Bounds on the magnetization curve of the spin-1/2 Heisenberg antiferromagnet on the frustrated bilayer honeycomb lattice, J = (1/5, 1, 1/5)

Spins 1/2 sit on the infinite frustrated bilayer honeycomb lattice. Its 2D cell has four sites (A1 to A4), and A4(−1,0) is A4 shifted by (−1,0) cells. Each cell's 14 bonds form three symmetry classes:
class 1, J₁ = 1/5: A1–A4, A1–A4(−1,0), A1–A4(0,−1), A2–A3, A2–A3(1,0), A2–A3(0,1) (in a layer, making separate nets)
class 2, J₂ = 1: A1–A3, A2–A4 (rungs, making dimers)
class 3, J₃ = 1/5: A1–A2, A1–A2(−1,0), A1–A2(0,−1), A3–A4, A3–A4(−1,0), A3–A4(0,−1) (diagonals between the layers, making separate nets)
H = Σ J Sᵢ·Sⱼ − h Σ Sᶻᵢ counts each bond once, with ħ = 1. Bound the ground-state energy per site e at every h ≥ 0, and the field h* at which all spins become polarized.

Decimal bounds and ranges are rounded outwards (lower ends down, upper ends up). Gaps come from the rounded bounds.

Let c₁, c₂, c₃ be the mean of ⟨S·S⟩ over each class, and m that of ⟨Sᶻ⟩. Then e = (3/10)c₁ + (1/2)c₂ + (3/10)c₃ − hm. A piece with total spin T has Tᶻ ≤ T, so any rising line under its levels, plotted against T, is an operator inequality in Tᶻ. Averaged over the piece's symmetry copies, it holds for these means in any state. S₁, S₂, … are a piece's spins as listed, and a sum of spins shares its letter with its quantum number.

The bond A1–A4 has levels −3/4, 1/4 at T = 0, 1, so c₁ ≥ max[−3/4, 2m − 3/4].
The bond A1–A3 likewise gives c₂ ≥ max[−3/4, 2m − 3/4].
The bond A1–A2 likewise gives c₃ ≥ max[−3/4, 2m − 3/4].
(a) On the triangle {A1, A2, A3}, T = S₁+S₂+S₃ gives S₁·S₂ + S₁·S₃ + S₂·S₃ = (1/2)T(T+1) − 9/8. Its lowest level for each T is −3/4, 3/4 at T = 1/2, 3/2, and Tᶻ averages to 3m. So
  c₁ + c₂ + c₃ ≥ max[−3/4, (9/2)m − 3/2].

Minimizing e under these, with c₁ ≤ 1/4, c₂ ≤ 1/4, c₃ ≤ 1/4 and |m| ≤ 1/2, gives a broken line:
h | optimal c₁, c₂, c₃ | optimal m | e ≥
0 to 2/5 | 1/4, −3/4, −1/4 | 0 | −3/8
2/5 to 7/4 | 1/12, −5/12, −5/12 | 1/6 | −37/120 − (1/6)h
above 7/4 | 1/4, 1/4, 1/4 | 1/2 | 11/40 − (1/2)h
As e is concave in h, and its slope is at least −1/2, only the corners need proof, each by a positive combination of the inequalities:
  h = 0: e = (1/5)c₂ + (3/10)(c₁ + c₂ + c₃) ≥ −3/20 − 9/40 = −3/8
  h = 2/5: e = (1/5)(c₂ − 2m) + (3/10)(c₁ + c₂ + c₃) ≥ −3/20 − 9/40 = −3/8
  h = 7/4: e = (1/5)(c₂ − 2m) + (3/20)(2c₁ + 2c₂ + 2c₃ − 9m) ≥ −3/20 − 9/20 = −3/5

Trial states give upper bounds. In the cone state the spins have azimuth 0° at A1, 0° at A2, 180° at A3, 180° at A4 in every cell, and one polar angle θ. So e ≤ −(1/8) sin²θ + (11/40) cos²θ − (1/2)h cos θ, which is least at cos θ = (5/8)h, up to 1.
State 1 has each class-2 bond at its lowest level with T = Tᶻ = 0: c₁ = 0, c₂ = −3/4, c₃ = 0 and m = 0, so e ≤ −3/8.
State 2 has all spins up: c₁ = 1/4, c₂ = 1/4, c₃ = 1/4 and m = 1/2, so e ≤ 11/40 − (1/2)h.

The pieces are added one at a time below. Gaps are relative to 0.375, the size of the trial energy at h = 0. The last column is what the inequalities allow once e is at most the trial energy, before that is rounded.
h | e ≥ from bonds | with (a) | e ≤ | gap | m over its saturated value
0 | −0.825 | −0.375 | −0.375 (state 1) | 0% | ≤ 0.00
0.25 | −0.825 | −0.375 | −0.375 (state 1) | 0% | ≤ 0.00
0.5 | −0.825 | −0.392 | −0.375 (state 1) | 4.5% | ≤ 0.36
0.75 | −0.825 | −0.434 | −0.375 (state 1) | 16% | ≤ 0.45
1 | −0.825 | −0.475 | −0.375 (state 1) | 27% | ≤ 0.60
1.25 | −0.825 | −0.517 | −0.375 (state 1) | 38% | ≤ 0.90
1.5 | −0.825 | −0.559 | −0.476 (cone) | 22% | 0.18 to 0.99

For 0 < h < 2/5 the lower bound meets state 1, which proves a magnetization plateau at m = 0. Above h = 7/4 the lower bound equals the polarized state's energy, so h* ≤ 7/4. The cone is lower than that state up to h = 8/5. So 1.600 ≤ h* ≤ 1.750.